What an optimal T2′ certificate looks like

Example 1: the pentadienyl radical, in the valence orbitals of 6-31G

The pentadienyl radical (C₅H₇, SMILES C=C[CH]C=C, with its heavy atoms numbered from the left). Its nuclei are fixed at these points, in Å:
C1 0 −2.435 −0.231
C2 0 −1.236 0.396
C3 0 0 −0.268
C4 0 1.236 0.396
C5 0 2.435 −0.231
H6 0 −2.503 −1.305
H7 0 −3.36 0.316
H8 0 −1.212 1.479
H9 0 0 −1.35
H10 0 1.212 1.479
H11 0 2.503 −1.305
H12 0 3.36 0.316
We keep 27 electrons in 27 localized ROHF/6-31G valence orbitals of the doublet, freeze 10 core electrons and leave out everything beyond the span of the intrinsic atomic orbitals (built on a minimal ANO-RCC basis). Filled in Hartree–Fock: 1 = σ(C1–C2), 2 = π(C1–C2), 3 = σ(C1–H6), 4 = σ(C1–H7), 5 = σ(C2–C3), 6 = σ(C2–H8), 7 = σ(C3–C4), 8 = σ(C3–H9), 9 = σ(C4–C5), 10 = π(C4–C5), 11 = σ(C4–H10), 12 = σ(C5–H11), 13 = σ(C5–H12). Half filled: 14 = p(C1) − p(C3) + p(C5). Empty: 15 = σ*(C1–C2), 16 = π*(C1–C2), 17 = σ*(C1–H6), 18 = σ*(C1–H7), 19 = σ*(C2–C3), 20 = σ*(C2–H8), 21 = σ*(C3–C4), 22 = σ*(C3–H9), 23 = σ*(C4–C5), 24 = π*(C4–C5), 25 = σ*(C4–H10), 26 = σ*(C5–H11), 27 = σ*(C5–H12).

H is the Hamiltonian in these orbitals, defined by its integrals rounded to doubles, and E₀ is its lowest doublet energy, in this finite basis and not the continuum. Energies are in millihartree, measured from the Hartree–Fock energy, rounded to −193.26905 hartree. Hartree–Fock means the solution that our iterations reach, which need not be the lowest. Bounds are proved, rounding errors included, and other numbers are only computed. The bounds are rounded outwards, and the windows between them come from the printed numbers. A solve can stop short of its optimum, usually by under 0.1 millihartree, so two solves of the same program can differ slightly.

A lower bound L comes from a semidefinite program that writes H − L as a sum of squares, plus terms that vanish at this electron number and spin. The P, Q and G conditions supply the squares O†O in which O is a sum of terms a_p a_q (P), of terms a†_p a†_q (Q), or of terms a†_p a_q and a constant (G). The T2′ condition supplies (C + u)†(C + u) + (C + v)(C + v)†, whose three-body parts cancel. Here C is a sum of cubic terms a†_p a_q a_r, and u and v are sums of single annihilators. We take the state with S_z = S, and use the terms of T2′ that change S_z by ½. The dual program minimizes the energy over one- and two-electron density matrices that give the vanishing terms a zero mean and no allowed square a negative one. No real state need have these relaxed density matrices. A square's mean is a quadratic form in its coefficients, so each condition says that this form's matrix has no negative eigenvalue. To write it, we normal-order the terms with respect to Hartree–Fock, and count distinct products of spin-orbital operators as orthonormal.

An upper bound comes from a trial state, for which we try two or more choices of orbitals and starting point, suggested by a rough solve with T2′, and keep the most promising. Apart from the bound, we compute the state's second-order perturbation correction, from a random sample of its terms if there are too many to sum. After the rough solve, each solve starts near the trial state's density matrices or from an earlier solution, so a relaxed value that hardly affects the lower bound can stay too close to the trial state's.

A selected-CI trial state of about 2 million determinants in localized orbitals gives E₀ ≤ −337.2, and second-order perturbation theory would lower its energy by 2.3. P, Q and G give E₀ ≥ −471.1, so the window between the bounds is 133.9 wide. Adding T2′ gives E₀ ≥ −343.2, a window of 6.0.

Where the energy is. The pair energy of two occupied orbitals is the mean of the terms of H that move an electron from each into the empty orbitals.
pair (a selection) | in the trial state | relaxed, with P, Q and G | relaxed, with T2′ too
1,2: σ(C1–C2), π(C1–C2) | −12.8 | −16.1 | −13.0
2,2: π(C1–C2), π(C1–C2) | −13.9 | −15.7 | −14.0
4,4: σ(C1–H7), σ(C1–H7) | −14.5 | −18.4 | −14.7
7,7: σ(C3–C4), σ(C3–C4) | −10.7 | −16.0 | −10.9
8,8: σ(C3–H9), σ(C3–H9) | −14.5 | −18.7 | −14.6
11,11: σ(C4–H10), σ(C4–H10) | −14.8 | −19.2 | −15.0
12,12: σ(C5–H11), σ(C5–H11) | −14.5 | −18.4 | −14.6

Where the slack is. The certificate isn't unique, since a conserved quantity such as N̂ times an annihilator can be moved between C and u and v. We move all of those out of C, which makes its coefficients traceless. A block's weight is the sum of its squared coefficients, its rank counts its orthogonal squares that weigh over 1 millihartree, and its slack is the mean of its squares in the trial state. The slacks add up to the window, apart from rounding. With T2′, the ranks can depend on how many squares our solver starts with, and need not be what the optimum requires. With P, Q and G alone:
block | rank | weight | slack
same-spin P | 47 | 3600 | 5.50
opposite-spin P | 86 | 3700 | 8.52
same-spin Q | 37 | 1200 | 3.58
opposite-spin Q | 83 | 4100 | 13.09
spin-conserving G | 247 | 33000 | 86.09
spin-flip G | 156 | 6700 | 16.98
With T2′:
block | rank | weight | slack
same-spin P | 0 | under 1 | 0.00
opposite-spin P | 9 | 990 | 0.07
same-spin Q | 0 | under 1 | 0.00
opposite-spin Q | 15 | 1600 | 0.13
spin-conserving G | 17 | 2800 | 0.89
spin-flip G | 1 | 2.7 | 0.00
T2′ | 54 | 29000 | 4.79

Dressed annihilators. The Hartree–Fock state is annihilated by a_s if s is empty and by a†_s if s is filled. So call a_s the leading term of s, in u if s is empty and in v if it is filled. Let Z be the Gram matrix of the T2′ squares' coefficients, and let W be its block on the leading terms. Column s of Z W⁻¹ defines a square τ_s with the coefficient 1 on the leading term of s and 0 on the other leading terms. With no repulsion, W could be f − μ on the empty orbitals and μ − f on the filled ones, for the Fock matrix f and a Fermi level μ. The table compares them. It then gives, in thousandths, the trial state's mean of the leading term's square alone (n_s or 1 − n_s, for one spin), its mean of τ_s, and the mean of τ_s at the relaxed density matrices of P, Q and G, where a negative value is a violation. We start the solver with each W_ss near |f_ss − μ|. We stop it once the bound has settled, so a W_ss that hardly affects the bound can still be well off its optimal value.
orbital | f_ss | W_ss | leading term alone | τ_s | τ_s, relaxed
1↑ σ(C1–C2) | −846 | 547 | 9.6 | 0.20 | −5.8
1↓ σ(C1–C2) | −836 | 455 | 9.9 | 0.24 | −6.7
2↑ π(C1–C2) | −436 | 210 | 30.7 | 0.54 | −6.9
2↓ π(C1–C2) | −376 | 100 | 55.7 | 1.37 | −13.3
3↑ σ(C1–H6) | −682 | 437 | 10.4 | 0.13 | −4.4
3↓ σ(C1–H6) | −673 | 339 | 11.0 | 0.16 | −5.1
4↑ σ(C1–H7) | −682 | 442 | 10.4 | 0.13 | −4.3
4↓ σ(C1–H7) | −673 | 343 | 11.0 | 0.16 | −5.0
5↑ σ(C2–C3) | −821 | 524 | 10.2 | 0.25 | −7.8
5↓ σ(C2–C3) | −797 | 413 | 10.8 | 0.29 | −8.6
6↑ σ(C2–H8) | −677 | 430 | 11.3 | 0.18 | −6.3
6↓ σ(C2–H8) | −677 | 340 | 11.0 | 0.19 | −5.8
7↑ σ(C3–C4) | −821 | 524 | 10.2 | 0.25 | −7.8
7↓ σ(C3–C4) | −797 | 413 | 10.8 | 0.29 | −8.6
8↑ σ(C3–H9) | −691 | 439 | 10.8 | 0.17 | −5.5
8↓ σ(C3–H9) | −668 | 330 | 11.6 | 0.21 | −6.2
9↑ σ(C4–C5) | −846 | 547 | 9.6 | 0.20 | −5.8
9↓ σ(C4–C5) | −836 | 455 | 9.9 | 0.24 | −6.7
10↑ π(C4–C5) | −436 | 210 | 30.7 | 0.54 | −6.9
10↓ π(C4–C5) | −376 | 100 | 55.7 | 1.37 | −13.3
11↑ σ(C4–H10) | −677 | 430 | 11.3 | 0.18 | −6.3
11↓ σ(C4–H10) | −677 | 340 | 11.0 | 0.19 | −5.8
12↑ σ(C5–H11) | −682 | 437 | 10.4 | 0.13 | −4.4
12↓ σ(C5–H11) | −673 | 339 | 11.0 | 0.16 | −5.1
13↑ σ(C5–H12) | −682 | 442 | 10.4 | 0.13 | −4.3
13↓ σ(C5–H12) | −673 | 343 | 11.0 | 0.16 | −5.0
14↑ p(C1) − p(C3) + p(C5) | −268 | 69 | 49.6 | 1.40 | −21.5
14↓ p(C1) − p(C3) + p(C5) | 75 | 49 | 54.0 | 1.75 | −13.8
15↑ σ*(C1–C2) | 862 | 645 | 10.2 | 0.19 | −6.8
15↓ σ*(C1–C2) | 868 | 737 | 9.8 | 0.17 | −6.1
16↑ π*(C1–C2) | 271 | 145 | 54.1 | 1.24 | −17.0
16↓ π*(C1–C2) | 333 | 256 | 31.5 | 0.52 | −11.0
17↑ σ*(C1–H6) | 670 | 495 | 10.7 | 0.13 | −5.0
17↓ σ*(C1–H6) | 675 | 586 | 10.3 | 0.12 | −4.2
18↑ σ*(C1–H7) | 670 | 497 | 10.7 | 0.13 | −4.8
18↓ σ*(C1–H7) | 676 | 588 | 10.3 | 0.11 | −4.0
19↑ σ*(C2–C3) | 798 | 581 | 10.7 | 0.23 | −8.4
19↓ σ*(C2–C3) | 815 | 685 | 10.2 | 0.20 | −7.5
20↑ σ*(C2–H8) | 673 | 499 | 10.7 | 0.16 | −4.8
20↓ σ*(C2–H8) | 673 | 585 | 10.8 | 0.15 | −5.1
21↑ σ*(C3–C4) | 798 | 581 | 10.7 | 0.23 | −8.4
21↓ σ*(C3–C4) | 815 | 685 | 10.2 | 0.20 | −7.5
22↑ σ*(C3–H9) | 666 | 491 | 11.2 | 0.17 | −5.7
22↓ σ*(C3–H9) | 681 | 591 | 10.6 | 0.15 | −4.8
23↑ σ*(C4–C5) | 862 | 645 | 10.2 | 0.19 | −6.8
23↓ σ*(C4–C5) | 868 | 737 | 9.8 | 0.17 | −6.1
24↑ π*(C4–C5) | 271 | 145 | 54.1 | 1.24 | −17.0
24↓ π*(C4–C5) | 333 | 256 | 31.5 | 0.52 | −11.0
25↑ σ*(C4–H10) | 673 | 499 | 10.7 | 0.16 | −4.8
25↓ σ*(C4–H10) | 673 | 585 | 10.8 | 0.15 | −5.1
26↑ σ*(C5–H11) | 670 | 495 | 10.7 | 0.13 | −5.0
26↓ σ*(C5–H11) | 675 | 586 | 10.3 | 0.12 | −4.2
27↑ σ*(C5–H12) | 670 | 497 | 10.7 | 0.13 | −4.8
27↓ σ*(C5–H12) | 676 | 588 | 10.3 | 0.11 | −4.0

Off the diagonal, for spin up:
orbitals (a selection) | f_st | W_st
5,7 (occupied) | −120 | 106
1,5 (occupied) | −114 | 100
7,8 (occupied) | −113 | 101
9,13 (occupied) | −111 | 100
25,27 (empty) | −88 | −79
21,26 (empty) | 86 | 77
22,23 (empty) | −76 | −68
20,21 (empty) | −74 | −66

Double excitations. If the state has the amplitude t on the excitation i↑ j↓ → a↑ b↓, then to first order τ_a needs the term −t a†_b↓ a_j↓ a_i↑ and τ_i the term t a†_j↓ a_b↓ a_a↑, in order to vanish on it. First-order perturbation theory with the diagonal of f gives t = −(ai|bj)/Δ, where Δ = f_aa + f_bb − f_ii − f_jj. The trial state's counterpart is ⟨a†_a↑ a†_b↓ a_j↓ a_i↑⟩.
i,j → a,b (a selection) | (ai|bj) | Δ | first-order t | trial state | coefficient in τ_a | in τ_i
1,1 → 15,15: σ(C1–C2), σ(C1–C2) → σ*(C1–C2), σ*(C1–C2) | 147 | 3412 | −0.043 | −0.056 | 0.053 | −0.055
1,2 → 15,16: σ(C1–C2), π(C1–C2) → σ*(C1–C2), π*(C1–C2) | 95 | 2417 | −0.039 | −0.043 | 0.046 | −0.047
1,2 → 16,15: σ(C1–C2), π(C1–C2) → π*(C1–C2), σ*(C1–C2) | 22 | 2361 | −0.009 | −0.020 | 0.018 | −0.016
2,1 → 16,15: π(C1–C2), σ(C1–C2) → π*(C1–C2), σ*(C1–C2) | 95 | 2411 | −0.039 | −0.042 | 0.045 | −0.047
2,2 → 16,14: π(C1–C2), π(C1–C2) → π*(C1–C2), [p(C1) − p(C3) + p(C5)] | 30 | 1158 | −0.026 | −0.038 | 0.020 | −0.069
2,2 → 16,16: π(C1–C2), π(C1–C2) → π*(C1–C2), π*(C1–C2) | 109 | 1416 | −0.077 | −0.119 | 0.115 | −0.115
5,5 → 19,19: σ(C2–C3), σ(C2–C3) → σ*(C2–C3), σ*(C2–C3) | 152 | 3231 | −0.047 | −0.063 | 0.059 | −0.060
7,10 → 21,24: σ(C3–C4), π(C4–C5) → σ*(C3–C4), π*(C4–C5) | −57 | 2328 | 0.024 | 0.029 | −0.027 | 0.027
8,8 → 22,22: σ(C3–H9), σ(C3–H9) → σ*(C3–H9), σ*(C3–H9) | 160 | 2706 | −0.059 | −0.087 | 0.076 | −0.072
10,7 → 24,21: π(C4–C5), σ(C3–C4) → π*(C4–C5), σ*(C3–C4) | −57 | 2319 | 0.025 | 0.028 | −0.030 | 0.029
11,10 → 25,24: σ(C4–H10), π(C4–C5) → σ*(C4–H10), π*(C4–C5) | 41 | 2059 | −0.020 | −0.021 | 0.017 | −0.017
11,11 → 25,25: σ(C4–H10), σ(C4–H10) → σ*(C4–H10), σ*(C4–H10) | 160 | 2700 | −0.059 | −0.087 | 0.073 | −0.073
12,12 → 26,26: σ(C5–H11), σ(C5–H11) → σ*(C5–H11), σ*(C5–H11) | 158 | 2700 | −0.059 | −0.087 | 0.074 | −0.072
13,13 → 27,27: σ(C5–H12), σ(C5–H12) → σ*(C5–H12), σ*(C5–H12) | 159 | 2701 | −0.059 | −0.087 | 0.074 | −0.071
14,2 → 16,16: [p(C1) − p(C3) + p(C5)], π(C1–C2) → π*(C1–C2), π*(C1–C2) | 26 | 1248 | −0.021 | −0.028 | 0.042 | −0.049
14,5 → 19,14: [p(C1) − p(C3) + p(C5)], σ(C2–C3) → σ*(C2–C3), [p(C1) − p(C3) + p(C5)] | −18 | 1938 | 0.009 | 0.020 | −0.017 | 0.023
14,7 → 24,21: [p(C1) − p(C3) + p(C5)], σ(C3–C4) → π*(C4–C5), σ*(C3–C4) | 44 | 2151 | −0.020 | −0.022 | 0.026 | −0.023
14,8 → 22,14: [p(C1) − p(C3) + p(C5)], σ(C3–H9) → σ*(C3–H9), [p(C1) − p(C3) + p(C5)] | 16 | 1677 | −0.010 | −0.020 | 0.019 | −0.024
14,10 → 24,14: [p(C1) − p(C3) + p(C5)], π(C4–C5) → π*(C4–C5), [p(C1) − p(C3) + p(C5)] | −57 | 990 | 0.058 | 0.123 | −0.104 | 0.138

Other terms. These are the largest coefficients of a†_p↓ a_q↓ a_r↑ in some of the τ_s for spin up. Before each we give the integral (sr|pq), to which its product with a†_s contributes.

τ_10, led by π(C4–C5):
p,q,r | (sr|pq) | coefficient
12,12,24: σ(C5–H11), σ(C5–H11), π*(C4–C5) | −78 | 0.17
26,26,24: σ*(C5–H11), σ*(C5–H11), π*(C4–C5) | −74 | 0.17
13,13,24: σ(C5–H12), σ(C5–H12), π*(C4–C5) | −73 | 0.16
11,11,24: σ(C4–H10), σ(C4–H10), π*(C4–C5) | 118 | −0.16
27,27,24: σ*(C5–H12), σ*(C5–H12), π*(C4–C5) | −71 | 0.16
13,13,14: σ(C5–H12), σ(C5–H12), [p(C1) − p(C3) + p(C5)] | 94 | −0.16
25,25,24: σ*(C4–H10), σ*(C4–H10), π*(C4–C5) | 117 | −0.15
27,27,14: σ*(C5–H12), σ*(C5–H12), [p(C1) − p(C3) + p(C5)] | 91 | −0.15

τ_24, led by π*(C4–C5):
p,q,r | (sr|pq) | coefficient
10,24,10: π(C4–C5), π*(C4–C5), π(C4–C5) | 109 | 0.25
24,24,24: π*(C4–C5), π*(C4–C5), π*(C4–C5) | 465 | 0.23
13,13,14: σ(C5–H12), σ(C5–H12), [p(C1) − p(C3) + p(C5)] | −96 | −0.22
12,12,14: σ(C5–H11), σ(C5–H11), [p(C1) − p(C3) + p(C5)] | −89 | −0.21
9,9,24: σ(C4–C5), σ(C4–C5), π*(C4–C5) | 491 | 0.21
27,27,14: σ*(C5–H12), σ*(C5–H12), [p(C1) − p(C3) + p(C5)] | −93 | −0.21
26,26,14: σ*(C5–H11), σ*(C5–H11), [p(C1) − p(C3) + p(C5)] | −88 | −0.20
10,10,24: π(C4–C5), π(C4–C5), π*(C4–C5) | 428 | 0.17

How the squares rebuild H. The term a†_s↑ a†_p↓ a_q↓ a_r↑ has the coefficient (sr|pq) in H. The T2′ squares supply it through products of a cubic term with a single operator from u or v, which can carry any of the four indices, and through products of two cubic terms. Up to rounding, the parts in each row add up to the integral.
integral (a selection) | value | single s | single r | single p | single q | two cubic terms | P | Q and G
(2,14|2,14) | 60 | 19 | −2 | 15 | 5 | 11 | 0 | 11
(2,14|16,14) | 57 | 12 | 0 | 17 | 1 | 22 | 0 | 5
(5,19|14,16) | 44 | 13 | 14 | 0 | 6 | 2 | 0 | 9
(8,22|8,22) | 160 | 30 | 37 | 23 | 44 | −17 | 9 | 34
(9,10|9,10) | 53 | 12 | 0 | 13 | 2 | 5 | 0 | 19
(9,10|23,24) | 40 | 16 | 1 | 12 | 3 | 8 | 0 | 0
(11,25|11,25) | 160 | 30 | 36 | 22 | 44 | −19 | 12 | 35
(14,16|14,16) | 62 | 6 | 16 | −1 | 17 | 12 | 3 | 9

Example 2: the pentadienyl radical with its C3–C4–C5–H11 dihedral at 85°, in the valence orbitals of 6-31G

The definitions and methods carry over from above, with every symbol now referring to this example.

The pentadienyl radical (C₅H₇, SMILES C=C[CH]C=C, with its heavy atoms numbered from the left), turned about its C4–C5 bond so that the dihedral C3–C4–C5–H11 is 85° (from 0°). Its nuclei are fixed at these points, in Å:
C1 −0.721 −0.02 −2.337
C2 −0.105 0.43 −1.22
C3 −0.137 −0.23 0.018
C4 0.508 0.249 1.168
C5 0.486 −0.376 2.367
H6 −1.286 −0.936 −2.332
H7 −0.672 0.517 −3.267
H8 0.453 1.357 −1.268
H9 −0.688 −1.158 0.089
H10 1.054 1.18 1.073
H11 1.187 −1.159 2.601
H12 −0.228 −0.118 3.129
We keep 27 electrons in 27 delocalized ROHF/6-31G valence orbitals of the doublet, freeze 10 core electrons and leave out everything beyond the span of the intrinsic atomic orbitals (built on a minimal ANO-RCC basis). They are named by their main parts. Filled in Hartree–Fock: 1 = σ(C1–C2) + σ(C2–C3) + σ(C2–H8) + σ(C3–C4) + σ(C3–H9) + σ(C4–C5) + σ(C4–H10), 2 = σ(C1–C2) + σ(C1–H6) + σ(C1–H7) + σ(C2–C3) + σ(C2–H8) − σ(C3–C4) − σ(C4–C5) − σ(C4–H10) − σ(C5–H11) − σ(C5–H12), 3 = σ(C1–C2) + σ(C1–H6) + σ(C1–H7) − σ(C2–C3) − σ(C3–C4) − σ(C3–H9) + σ(C4–C5) + σ(C5–H11) + σ(C5–H12), 4 = σ(C1–H6) + σ(C1–H7) − σ(C2–C3) − σ(C2–H8) + σ(C3–C4) + σ(C4–H10) − σ(C5–H11) − σ(C5–H12), 5 = σ(C1–H6) − σ(C2–H8) + σ(C3–H9) − σ(C4–H10), 6 = σ(C1–H6) − σ(C1–H7) + σ(C2–C3) − σ(C2–H8) − σ(C3–C4) + σ(C4–H10), 7 = σ(C1–C2) − σ(C1–H6) − σ(C1–H7) − σ(C2–C3) + σ(C3–H9) + σ(C4–C5) − σ(C4–H10) − σ(C5–H11) − σ(C5–H12), 8 = π(C3–C4) + σ(C5–H11) − σ(C5–H12), 9 = σ(C1–C2) − σ(C1–H6) − σ(C2–C3) − σ(C2–H8) + σ(C3–C4) + σ(C3–H9) − σ(C4–C5) + σ(C4–H10) + σ(C5–H11) + σ(C5–H12), 10 = σ(C1–C2) + σ(C1–H6) − σ(C1–H7) + σ(C3–C4) − σ(C3–H9) − σ(C4–H10), 11 = σ(C1–H6) − σ(C1–H7) − σ(C2–C3) + σ(C2–H8) + σ(C3–H9) + σ(C4–H10), 12 = π(C1–C2) + π(C3–C4), 13 = π(C1–C2) − π(C3–C4). Half filled: 14 = p(C5). Empty: 15 = π*(C1–C2) − π*(C3–C4), 16 = π*(C1–C2) + π*(C3–C4), 17 = σ*(C1–H6) − σ*(C1–H7) − σ*(C2–H8) + σ*(C3–H9) − σ*(C4–H10), 18 = σ*(C1–H6) + σ*(C1–H7) + σ*(C3–C4) + σ*(C3–H9) − σ*(C4–C5) − σ*(C4–H10) + σ*(C5–H11) + σ*(C5–H12), 19 = σ*(C1–H6) + σ*(C1–H7) + σ*(C2–H8) + σ*(C3–C4) + σ*(C3–H9) + σ*(C4–C5) − σ*(C4–H10) − σ*(C5–H11) − σ*(C5–H12), 20 = σ*(C1–C2) + σ*(C1–H6) − σ*(C2–H8) − σ*(C3–H9) + σ*(C4–H10), 21 = σ*(C1–H7) − σ*(C2–C3) − σ*(C2–H8) + σ*(C3–H9) + σ*(C4–H10), 22 = σ*(C1–C2) − σ*(C1–H6) − σ*(C2–C3) − σ*(C2–H8) + σ*(C3–C4) − σ*(C3–H9) − σ*(C4–C5) − σ*(C4–H10) − σ*(C5–H11) − σ*(C5–H12), 23 = π*(C3–C4) + σ*(C5–H11) − σ*(C5–H12), 24 = σ*(C1–H6) − σ*(C1–H7) + σ*(C3–C4) + σ*(C4–H10), 25 = σ*(C1–C2) − σ*(C1–H6) + σ*(C2–C3) + σ*(C4–C5), 26 = σ*(C1–C2) + σ*(C1–H6) − σ*(C1–H7) − σ*(C2–C3) + σ*(C2–H8) − σ*(C3–C4) − σ*(C4–H10), 27 = σ*(C1–C2) − σ*(C1–H6) + σ*(C2–C3) − σ*(C3–C4) + σ*(C3–H9) − σ*(C4–C5) + σ*(C4–H10).

Energies are in millihartree, measured from the Hartree–Fock energy, rounded to −193.23380 hartree.

A selected-CI trial state of about 1 million determinants in localized orbitals gives E₀ ≤ −325.0, and second-order perturbation theory would lower its energy by 2.7. P, Q and G give E₀ ≥ −459.4, so the window between the bounds is 134.4 wide. Adding T2′ gives E₀ ≥ −331.8, a window of 6.8.

Where the energy is.
pair (a selection) | in the trial state | relaxed, with P, Q and G | relaxed, with T2′ too
5,11 | −5.5 | −7.2 | −5.6
6,10 | −5.7 | −7.5 | −5.9
7,9 | −5.5 | −6.8 | −5.7
8,8 | −8.4 | −10.0 | −8.6
10,13 | −5.8 | −8.8 | −6.0
11,11 | −5.0 | −7.1 | −5.3
12,12 | −9.6 | −11.9 | −9.6
12,13 | −17.9 | −18.7 | −17.9
13,13 | −18.7 | −21.5 | −19.2

Where the slack is. With P, Q and G alone:
block | rank | weight | slack
same-spin P | 46 | 3400 | 5.40
opposite-spin P | 85 | 3800 | 8.79
same-spin Q | 34 | 1000 | 3.31
opposite-spin Q | 82 | 4000 | 12.92
spin-conserving G | 247 | 33000 | 86.96
spin-flip G | 151 | 6800 | 16.89
With T2′:
block | rank | weight | slack
same-spin P | 0 | under 1 | 0.00
opposite-spin P | 11 | 930 | 0.08
same-spin Q | 0 | under 1 | 0.00
opposite-spin Q | 17 | 1600 | 0.14
spin-conserving G | 17 | 2800 | 0.99
spin-flip G | 3 | 15 | 0.00
T2′ | 54 | 29000 | 5.45

Dressed annihilators.
orbital | f_ss | W_ss | leading term alone | τ_s | τ_s, relaxed
1↑ | −1112 | 770 | 6.7 | 0.14 | −3.6
1↓ | −1099 | 717 | 7.1 | 0.16 | −4.7
2↑ | −1050 | 728 | 7.0 | 0.14 | −3.9
2↓ | −1025 | 658 | 7.9 | 0.17 | −5.4
3↑ | −930 | 625 | 8.2 | 0.18 | −4.9
3↓ | −901 | 553 | 9.6 | 0.21 | −7.1
4↑ | −794 | 515 | 10.0 | 0.21 | −6.2
4↓ | −772 | 449 | 11.2 | 0.26 | −8.0
5↑ | −756 | 475 | 10.0 | 0.19 | −5.8
5↓ | −749 | 427 | 10.4 | 0.21 | −6.7
6↑ | −645 | 362 | 11.3 | 0.23 | −6.3
6↓ | −636 | 317 | 12.1 | 0.28 | −7.8
7↑ | −636 | 367 | 11.1 | 0.25 | −6.5
7↓ | −626 | 307 | 11.5 | 0.27 | −6.8
8↑ | −607 | 373 | 12.1 | 0.21 | −4.9
8↓ | −588 | 294 | 12.7 | 0.24 | −5.6
9↑ | −558 | 291 | 12.0 | 0.28 | −6.8
9↓ | −549 | 232 | 12.5 | 0.32 | −7.1
10↑ | −548 | 274 | 12.7 | 0.28 | −6.5
10↓ | −540 | 229 | 13.6 | 0.36 | −7.8
11↑ | −500 | 241 | 12.4 | 0.27 | −6.4
11↓ | −497 | 194 | 12.6 | 0.31 | −6.7
12↑ | −433 | 188 | 31.3 | 0.70 | −9.5
12↓ | −432 | 145 | 31.7 | 0.86 | −11.4
13↑ | −292 | 77 | 58.6 | 1.34 | −14.5
13↓ | −291 | 39 | 58.9 | 2.11 | −7.5
14↑ | −364 | 72 | 6.8 | 0.51 | −0.5
14↓ | 170 | 69 | 8.0 | 0.75 | −0.5
15↑ | 156 | 60 | 61.4 | 1.89 | −3.3
15↓ | 158 | 97 | 61.5 | 1.29 | −17.2
16↑ | 347 | 205 | 31.3 | 0.81 | −16.0
16↓ | 348 | 246 | 30.8 | 0.67 | −14.1
17↑ | 542 | 400 | 12.0 | 0.26 | −5.9
17↓ | 547 | 446 | 11.7 | 0.23 | −5.2
18↑ | 574 | 442 | 12.6 | 0.18 | −8.7
18↓ | 598 | 512 | 11.2 | 0.15 | −6.3
19↑ | 583 | 446 | 12.1 | 0.18 | −6.8
19↓ | 603 | 511 | 10.9 | 0.15 | −5.0
20↑ | 617 | 468 | 11.3 | 0.19 | −7.1
20↓ | 618 | 512 | 11.1 | 0.17 | −6.5
21↑ | 641 | 483 | 11.4 | 0.25 | −8.5
21↓ | 648 | 530 | 10.9 | 0.21 | −7.1
22↑ | 692 | 523 | 11.0 | 0.24 | −7.5
22↓ | 698 | 577 | 10.7 | 0.22 | −6.9
23↑ | 748 | 593 | 10.5 | 0.18 | −4.6
23↓ | 763 | 660 | 9.8 | 0.16 | −3.9
24↑ | 798 | 616 | 11.0 | 0.23 | −7.2
24↓ | 809 | 660 | 10.3 | 0.20 | −5.5
25↑ | 884 | 685 | 9.0 | 0.19 | −5.5
25↓ | 894 | 749 | 8.6 | 0.18 | −4.9
26↑ | 973 | 762 | 8.8 | 0.17 | −4.7
26↓ | 977 | 807 | 8.5 | 0.16 | −4.1
27↑ | 1005 | 790 | 8.0 | 0.16 | −4.2
27↓ | 1011 | 843 | 7.8 | 0.15 | −3.7

Off the diagonal, for spin up:
orbitals (a selection) | f_st | W_st
10,14 (occupied) | 35 | −25
6,14 (occupied) | −32 | 22
5,14 (occupied) | 18 | −11
2,3 (occupied) | 12 | −19

Double excitations.
i,j → a,b (a selection) | (ai|bj) | Δ | first-order t | trial state | coefficient in τ_a | in τ_i
6,6 → 17,17 | 34 | 2370 | −0.014 | −0.018 | 0.017 | −0.017
8,8 → 23,23 | 96 | 2706 | −0.035 | −0.049 | 0.043 | −0.039
8,13 → 15,15 | −19 | 1212 | 0.016 | 0.022 | −0.023 | 0.022
9,9 → 25,25 | 45 | 2885 | −0.016 | −0.018 | 0.019 | −0.017
11,11 → 17,17 | 45 | 2086 | −0.022 | −0.031 | 0.030 | −0.029
11,11 → 20,20 | 28 | 2232 | −0.013 | −0.018 | 0.017 | −0.016
12,12 → 15,15 | 65 | 1179 | −0.055 | −0.060 | 0.060 | −0.078
12,12 → 16,16 | 68 | 1560 | −0.044 | −0.070 | 0.059 | −0.058
12,13 → 15,16 | 62 | 1228 | −0.050 | −0.083 | 0.094 | −0.075
12,13 → 16,15 | 44 | 1229 | −0.036 | −0.061 | 0.052 | −0.055
13,8 → 15,15 | −19 | 1194 | 0.016 | 0.022 | −0.021 | 0.027
13,10 → 15,24 | 40 | 1797 | −0.022 | −0.021 | 0.029 | −0.027
13,12 → 16,15 | 62 | 1229 | −0.050 | −0.085 | 0.071 | −0.096
13,13 → 15,15 | 87 | 897 | −0.097 | −0.166 | 0.190 | −0.195
13,13 → 16,16 | 63 | 1278 | −0.049 | −0.051 | 0.067 | −0.051
14,3 → 18,14 | 21 | 2009 | −0.010 | −0.019 | 0.019 | −0.014
14,3 → 19,14 | −21 | 2018 | 0.010 | 0.019 | −0.018 | 0.014
14,4 → 19,14 | 18 | 1889 | −0.010 | −0.019 | 0.018 | −0.014
14,8 → 23,14 | 14 | 1870 | −0.007 | −0.025 | 0.021 | −0.017

Other terms.

τ_10:
p,q,r | (sr|pq) | coefficient
27,25,24 | 45 | −0.04
25,27,24 | 45 | −0.03
26,24,24 | 38 | −0.03
2,1,24 | 44 | −0.03
1,2,24 | 44 | −0.03
9,7,24 | 38 | −0.03
14,14,24 | −23 | 0.03
7,9,24 | 38 | −0.03

τ_14:
p,q,r | (sr|pq) | coefficient
14,14,14 | 535 | −0.28
10,14,14 | −35 | 0.22
6,14,14 | 32 | −0.21
14,14,24 | −38 | 0.17
13,14,13 | 2 | 0.16
12,14,12 | 1 | 0.16
11,14,11 | 2 | 0.16
20,14,20 | 2 | 0.16

τ_16:
p,q,r | (sr|pq) | coefficient
13,12,15 | 100 | 0.13
15,16,15 | 114 | 0.13
12,13,15 | 100 | 0.12
16,15,15 | 114 | 0.12
2,1,15 | 88 | 0.10
26,24,15 | 96 | 0.09
27,25,15 | 93 | 0.09
12,16,12 | 68 | 0.09

How the squares rebuild H.
integral (a selection) | value | single s | single r | single p | single q | two cubic terms | P | Q and G
(1,2|1,2) | 124 | 9 | 6 | 8 | 5 | 54 | 0 | 41
(1,2|13,15) | 66 | 9 | 1 | 9 | 16 | 23 | 0 | 9
(1,2|25,27) | 120 | 14 | 9 | 11 | 14 | 62 | 0 | 10
(7,9|7,9) | 119 | 11 | 9 | 10 | 8 | 59 | 0 | 22
(7,9|13,15) | 70 | 5 | 0 | 10 | 18 | 27 | 0 | 9
(7,9|25,27) | 118 | 11 | 8 | 13 | 16 | 61 | 0 | 9
(12,16|12,16) | 68 | 11 | 13 | 9 | 15 | 0 | 3 | 18
(13,15|13,15) | 87 | 16 | 12 | 9 | 19 | 10 | 3 | 19
(13,15|16,15) | 55 | 15 | 7 | 7 | 3 | 16 | −1 | 7
(18,19|18,19) | 122 | 8 | 10 | 9 | 12 | 61 | 18 | 4
(25,27|25,27) | 143 | 11 | 15 | 11 | 15 | 64 | 16 | 11

Example 3: the radical cation of hydrazine with its H3–N1–N2–H5 dihedral at 150°, in 6-31G

The definitions and methods carry over from above, with every symbol now referring to this example.

H₄N₂⁺, the radical cation of hydrazine (SMILES NN, with its heavy atoms numbered from the left), turned about its N1–N2 bond so that the dihedral H3–N1–N2–H5 is 150° (from 180°). Its nuclei are fixed at these points, in Å:
N1 0 0 0.658
N2 0 0 −0.658
H3 0.851 −0.228 1.162
H4 −0.851 0.228 1.162
H5 −0.851 −0.228 −1.162
H6 0.851 0.228 −1.162
We keep 13 electrons in 24 delocalized ROHF/6-31G orbitals of the doublet, and freeze 4 core electrons. They are named by their main parts. Filled in Hartree–Fock: 1 = σ(N1–N2) + σ(N1–H3) + σ(N1–H4) + σ(N2–H5) + σ(N2–H6), 2 = σ(N1–H3) + σ(N1–H4) − σ(N2–H5) − σ(N2–H6), 3 = σ(N1–H3) − σ(N1–H4) − σ(N2–H5) + σ(N2–H6), 4 = σ(N1–N2) − σ(N1–H3) − σ(N1–H4) − σ(N2–H5) − σ(N2–H6), 5 = π(N1–N2) − σ(N1–H3) + σ(N1–H4) − σ(N2–H5) + σ(N2–H6), 6 = π(N1–N2). Half filled: 7 = π*(N1–N2). Empty: 8 = σ*(N1–N2) + σ*(N1–H3) + σ*(N1–H4) − σ*(N2–H5) − σ*(N2–H6), 9 = σ*(N1–H3) + σ*(N1–H4) + σ*(N2–H5) + σ*(N2–H6), 10 = σ*(N1–H3) − σ*(N1–H4) − σ*(N2–H5) + σ*(N2–H6), 11 = σ*(N1–N2), 12 = σ*(N1–H3) − σ*(N1–H4) + σ*(N2–H5) − σ*(N2–H6). Outer (empty, and beyond the valence shells): 13–16 = s, px, py, pz on N1; 17–20 = s, px, py, pz on N2; 21 = s on H3; 22 = s on H4; 23 = s on H5; 24 = s on H6.

Energies are in millihartree, measured from the Hartree–Fock energy, rounded to −110.86669 hartree.

A selected-CI trial state of about 1.7 million determinants in localized orbitals gives E₀ ≤ −239.3, and second-order perturbation theory would lower its energy by 0.72. P, Q and G give E₀ ≥ −299.5, so the window between the bounds is 60.2 wide. Adding T2′ gives E₀ ≥ −241.6, a window of 2.3.

Where the energy is.
pair (a selection) | in the trial state | relaxed, with P, Q and G | relaxed, with T2′ too
1,3 | −6.8 | −10.4 | −6.9
1,4 | −10.0 | −12.7 | −10.1
2,3 | −9.1 | −11.6 | −9.2
2,4 | −11.1 | −16.0 | −11.3
2,5 | −9.4 | −12.7 | −9.5
3,4 | −11.4 | −13.9 | −11.6
3,5 | −13.4 | −16.2 | −13.6
4,4 | −11.4 | −13.1 | −11.6
4,5 | −11.9 | −14.5 | −12.1

Where the slack is. With P, Q and G alone:
block | rank | weight | slack
same-spin P | 244 | 18000 | 4.07
opposite-spin P | 287 | 25000 | 7.33
same-spin Q | 3 | 190 | 0.56
opposite-spin Q | 18 | 1800 | 4.15
spin-conserving G | 208 | 35000 | 36.18
spin-flip G | 151 | 10000 | 7.82
With T2′:
block | rank | weight | slack
same-spin P | 128 | 4800 | 0.01
opposite-spin P | 140 | 10000 | 0.04
same-spin Q | 0 | under 1 | 0.00
opposite-spin Q | 3 | 140 | 0.02
spin-conserving G | 21 | 2000 | 0.30
spin-flip G | 17 | 220 | 0.00
T2′ | 56 | 36000 | 1.79

Dressed annihilators.
orbital (a selection) | f_ss | W_ss | leading term alone | τ_s | τ_s, relaxed
1↑ | −1653 | 1043 | 8.5 | 0.09 | −3.4
1↓ | −1604 | 862 | 9.4 | 0.11 | −6.3
2↑ | −1347 | 784 | 10.4 | 0.10 | −4.8
2↓ | −1286 | 594 | 13.0 | 0.15 | −8.6
3↑ | −1076 | 541 | 13.1 | 0.11 | −5.9
3↓ | −1061 | 383 | 13.5 | 0.17 | −6.4
4↑ | −1020 | 503 | 19.9 | 0.18 | −9.7
4↓ | −1001 | 333 | 19.3 | 0.25 | −10.3
5↑ | −958 | 429 | 14.3 | 0.14 | −5.4
5↓ | −915 | 261 | 17.6 | 0.27 | −5.9
6↑ | −871 | 328 | 12.4 | 0.19 | −6.6
6↓ | −724 | 94 | 26.6 | 0.73 | 3.7
7↑ | −675 | 129 | 14.0 | 0.28 | 6.3
7↓ | −161 | 48 | 23.1 | 0.84 | −9.0
8↑ | 164 | 217 | 14.2 | 0.23 | −7.4
8↓ | 199 | 401 | 12.1 | 0.12 | −5.0
9↑ | 193 | 249 | 10.9 | 0.15 | −3.3
9↓ | 212 | 417 | 9.8 | 0.08 | −2.3
10↑ | 284 | 318 | 10.7 | 0.10 | −1.8
10↓ | 295 | 472 | 10.2 | 0.07 | −2.0
11↑ | 423 | 389 | 14.9 | 0.14 | −5.9
11↓ | 442 | 557 | 12.7 | 0.10 | −4.8
12↑ | 463 | 467 | 11.4 | 0.08 | −3.2
12↓ | 475 | 626 | 10.9 | 0.06 | −2.0
13↑ | 1102 | 1134 | 1.3 | 0.02 | −0.5
14↑ | 986 | 1030 | 2.1 | 0.03 | −0.5
21↑ | 634 | 688 | 0.8 | 0.03 | −0.1

Off the diagonal, for spin up:
orbitals (a selection) | f_st | W_st
5,6 (occupied) | −30 | 11
14,18 (empty) | −235 | −240
12,23 (empty) | 212 | 169
11,20 (empty) | 198 | 149
10,23 (empty) | −179 | −144

Double excitations.
i,j → a,b (a selection) | (ai|bj) | Δ | first-order t | trial state | coefficient in τ_a | in τ_i
1,6 → 8,7 | 74 | 2380 | −0.031 | −0.033 | 0.022 | −0.035
2,6 → 9,7 | 57 | 2103 | −0.027 | −0.030 | 0.023 | −0.030
3,3 → 10,10 | 71 | 2716 | −0.026 | −0.030 | 0.029 | −0.027
3,5 → 10,12 | −71 | 2750 | 0.026 | 0.031 | −0.030 | 0.026
3,5 → 12,10 | −55 | 2749 | 0.020 | 0.025 | −0.023 | 0.021
3,6 → 12,7 | 56 | 2102 | −0.027 | −0.028 | 0.029 | −0.025
4,1 → 11,8 | 72 | 3246 | −0.022 | −0.025 | 0.025 | −0.023
4,2 → 11,9 | 68 | 2941 | −0.023 | −0.026 | 0.027 | −0.024
4,4 → 11,11 | 129 | 2886 | −0.045 | −0.050 | 0.055 | −0.047
4,6 → 11,7 | 105 | 2006 | −0.052 | −0.060 | 0.065 | −0.058
5,3 → 12,10 | −71 | 2777 | 0.026 | 0.031 | −0.029 | 0.027
5,5 → 10,10 | 54 | 2452 | −0.022 | −0.028 | 0.027 | −0.024
5,5 → 12,12 | 73 | 2811 | −0.026 | −0.030 | 0.030 | −0.026
7,6 → 15,7 | −56 | 1892 | 0.030 | 0.033 | −0.032 | 0.038

Other terms.

τ_6:
p,q,r | (sr|pq) | coefficient
6,7,7 | 147 | −0.15
15,7,15 | 55 | −0.10
19,7,19 | −55 | 0.10
2,7,1 | 53 | −0.06
13,7,13 | 19 | −0.06
17,7,17 | −19 | 0.06
13,13,7 | 86 | −0.06
17,17,7 | −86 | 0.06

τ_7:
p,q,r | (sr|pq) | coefficient
6,1,8 | 44 | −0.11
6,7,6 | 147 | −0.09
1,6,2 | 53 | −0.08
15,7,15 | 71 | −0.07
19,7,19 | 71 | −0.07
8,19,2 | 20 | −0.06
8,15,2 | −20 | 0.06
6,2,9 | 25 | −0.06

τ_11:
p,q,r | (sr|pq) | coefficient
7,6,4 | 105 | 0.06
1,2,4 | 95 | 0.06
2,4,4 | −88 | −0.06
11,4,4 | 129 | 0.06
2,1,4 | 95 | 0.05
4,2,4 | −88 | −0.05
4,1,8 | 68 | 0.05
12,10,4 | 85 | 0.05

How the squares rebuild H.
integral (a selection) | value | single s | single r | single p | single q | two cubic terms | P | Q and G
(1,2|6,7) | 114 | 38 | 3 | 17 | 11 | 33 | 0 | 13
(2,4|2,4) | 132 | 23 | 12 | 33 | 13 | 35 | 0 | 14
(2,4|10,12) | −109 | −23 | −13 | −5 | −11 | −52 | 0 | −5
(3,5|3,5) | 140 | 20 | 11 | 25 | 15 | 52 | 1 | 17
(3,5|6,7) | −102 | −16 | −3 | −19 | −13 | −38 | 0 | −12
(3,5|10,12) | −140 | −28 | −18 | −12 | −17 | −58 | 0 | −6
(4,11|4,11) | 129 | 25 | 22 | 17 | 30 | 9 | 3 | 23
(6,7|6,7) | 147 | 46 | 7 | 29 | 16 | 34 | 0 | 15
(6,7|10,12) | 106 | 17 | 5 | 7 | 9 | 61 | 0 | 7
(10,12|10,12) | 157 | 10 | 9 | 9 | 10 | 68 | 45 | 6